A particle in a polyiamond of 45 triangles

·· ·· ·· ·· ·· ·· ▲A ·· ·· ·· ··
·· ·· ·· ·· ·· ▲B ▼C ▲D ▼E ·· ··
·· ▼F ▲G ▼H ▲I ▼J ▲K ▼L ▲M ·· ··
·· ·· ▼N ▲O ▼P ▲Q ▼R ▲S ▼T ▲U ··
·· ▼V ▲W ▼X ▲Y ▼Z ▲a ▼b ▲c ▼d ▲e
▼f ▲g ▼h ▲i ▼j ▲k ▼l ▲m ▼n ·· ··
·· ▼o ·· ▼p ·· ▼q ▲r ▼s ·· ·· ··

These equilateral triangles of side 1 are joined along their common edges. Bound the lowest eigenvalue λ₁ of the continuum −∇² with hard walls. How fast do the bounds converge?

Bounds are rounded outwards (lower ones down, upper ones up), and the tabulated levels μ are rounded down. Gaps and errors come from the printed numbers.

The area is 45√3/4, so Faber–Krahn gives λ₁ ≥ 0.9324. Along the three lattice directions, chord lengths ℓ are at most (6, 5, 5) in X, Y, Z and j; (6, 5, 4) in I, L, O, P and Q; (5, 5, 4) in a, d, k, l and m. Each chord costs at least π²/ℓ², |∇ψ|² is 2/3 of the three squared derivatives' sum, and no triangle, listed or not, has a smaller Σ1/ℓ² than the first, so λ₁ ≥ (2π²/3)(1/36 + 1/25 + 1/25) ≥ 0.7091.

Crouzeix–Raviart functions are linear on each triangle and match only at edge midpoints. Their lowest level μ obeys μu = 16u − 4s, where s sums u over the other edges of an edge's two triangles. By Collatz–Wielandt, the largest s/u for any positive u on the 55 inner edges bounds μ from below:

edge | u | s | s/u ≤
AC | 10 | 17 + 20 = 37 | 3.700
BC | 17 | 10 + 33 + 20 = 63 | 3.706
BJ | 33 | 17 + 50 + 56 = 123 | 3.728
CD | 20 | 10 + 17 + 14 + 32 = 73 | 3.650
DE | 14 | 20 + 32 = 52 | 3.715
DL | 32 | 20 + 14 + 52 + 31 = 117 | 3.657
FG | 10 | 17 + 18 = 35 | 3.500
GH | 17 | 10 + 18 + 35 = 63 | 3.706
GN | 18 | 10 + 17 + 40 = 67 | 3.723
HI | 35 | 17 + 50 + 63 = 130 | 3.715
IJ | 50 | 33 + 35 + 63 + 56 = 187 | 3.740
IP | 63 | 35 + 50 + 67 + 84 = 236 | 3.747
JK | 56 | 33 + 50 + 52 + 74 = 209 | 3.733
KL | 52 | 32 + 56 + 74 + 31 = 193 | 3.712
KR | 74 | 56 + 52 + 89 + 79 = 276 | 3.730
LM | 31 | 32 + 52 + 32 = 116 | 3.742
MT | 32 | 31 + 58 + 30 = 119 | 3.719
NO | 40 | 18 + 67 + 63 = 148 | 3.700
OP | 67 | 63 + 40 + 63 + 84 = 250 | 3.732
OX | 63 | 40 + 67 + 54 + 75 = 236 | 3.747
PQ | 84 | 63 + 67 + 89 + 95 = 314 | 3.739
QR | 89 | 74 + 84 + 95 + 79 = 332 | 3.731
QZ | 95 | 84 + 89 + 90 + 92 = 355 | 3.737
RS | 79 | 74 + 89 + 58 + 75 = 296 | 3.747
ST | 58 | 32 + 79 + 75 + 30 = 216 | 3.725
Sb | 75 | 79 + 58 + 82 + 61 = 280 | 3.734
TU | 30 | 32 + 58 + 22 = 112 | 3.734
Ud | 22 | 30 + 36 + 16 = 82 | 3.728
VW | 25 | 54 + 39 = 93 | 3.720
WX | 54 | 63 + 25 + 39 + 75 = 202 | 3.741
Wh | 39 | 25 + 54 + 27 + 39 = 145 | 3.718
XY | 75 | 63 + 54 + 90 + 74 = 281 | 3.747
YZ | 90 | 95 + 75 + 74 + 92 = 336 | 3.734
Yj | 74 | 75 + 90 + 53 + 59 = 277 | 3.744
Za | 92 | 95 + 90 + 82 + 76 = 343 | 3.729
ab | 82 | 75 + 92 + 76 + 61 = 304 | 3.708
al | 76 | 92 + 82 + 59 + 51 = 284 | 3.737
bc | 61 | 75 + 82 + 36 + 34 = 227 | 3.722
cd | 36 | 22 + 61 + 34 + 16 = 133 | 3.695
cn | 34 | 61 + 36 + 30 = 127 | 3.736
de | 16 | 22 + 36 = 58 | 3.625
fg | 10 | 27 + 10 = 37 | 3.700
gh | 27 | 39 + 10 + 10 + 39 = 98 | 3.630
go | 10 | 10 + 27 = 37 | 3.700
hi | 39 | 39 + 27 + 53 + 25 = 144 | 3.693
ij | 53 | 74 + 39 + 25 + 59 = 197 | 3.717
ip | 25 | 39 + 53 = 92 | 3.680
jk | 59 | 74 + 53 + 59 + 35 = 221 | 3.746
kl | 59 | 76 + 59 + 35 + 51 = 221 | 3.746
kq | 35 | 59 + 59 + 13 = 131 | 3.743
lm | 51 | 76 + 59 + 30 + 25 = 190 | 3.726
mn | 30 | 34 + 51 + 25 = 110 | 3.667
ms | 25 | 51 + 30 + 11 = 92 | 3.680
qr | 13 | 35 + 11 = 46 | 3.539
rs | 11 | 25 + 13 = 38 | 3.455

So μ ≥ 16 − 4×296/79 = 80/79, from RS. Liu's bound 1/λ₁ ≤ 1/μ + (0.1893h)² allows for what such functions miss on triangles of side h. With h = 1 it gives λ₁ ≥ 0.9771. From above, take a continuous piecewise linear ψ with these values on the lattice with h = 1/2, where dots lie on the wall:

                             ·
                           ·   ·
                         ·   1   ·   ·   ·
                       ·   3   3   1   ·
     ·   ·   ·   ·   ·   5   6   5   ·
       ·   1   3   5   8  10   9   6   ·
         ·   3   7  11  13  13  11   6   ·
           ·   5  11  15  16  15  11   5   ·
     ·   ·   ·   9  14  17  17  14   9   4   ·
       ·   2   6  11  15  16  15  11   6   2   ·
 ·   ·   ·   4   7  11  13  13  11   6   ·   ·   ·
   ·   0   1   4   6   8  10   9   5   ·
     ·   0   ·   2   ·   5   6   4   ·
       ·   ·   ·   ·   ·   2   2   ·
         ·       ·       ·   ·   ·

With Σψ² = 5363 and Σψψ′ = 14809 over neighbouring pairs, λ₁ ≤ 32(16089 − 14809)/(16089 + 14809) ≤ 1.326. On finer meshes, the same two methods give:

h | edges | μ | lower | upper | gap/upper | time
1/2 | 245 | 1.17949 | 1.1671 | 1.3135 | 11% | 20 ms
1/4 | 1030 | 1.21537 | 1.21207 | 1.26536 | 4.2% | 30 ms
1/8 | 4220 | 1.2291958 | 1.22835 | 1.24871 | 1.6% | 0.1 s
1/16 | 17080 | 1.234678 | 1.234464 | 1.242527 | 0.65% | 1.5 s (also bounding λ₂ to λ₅)

Given λ₂ ≥ 2.86 from the last mesh, Lehmann–Goerisch with 3629 quartic functions narrows this to 1.238470 ≤ λ₁ ≤ 1.238502.

Against λ₁ ≈ 1.238486, halving h divides the lower bound's error by 2.70, 2.61 and 2.52 in turn, and the upper bound's by 2.79, 2.63 and 2.53. The widest corners are 300°, where ψ grows as r^(3/5), so the factor should tend to 2^(6/5) = 2.30 rather than 4.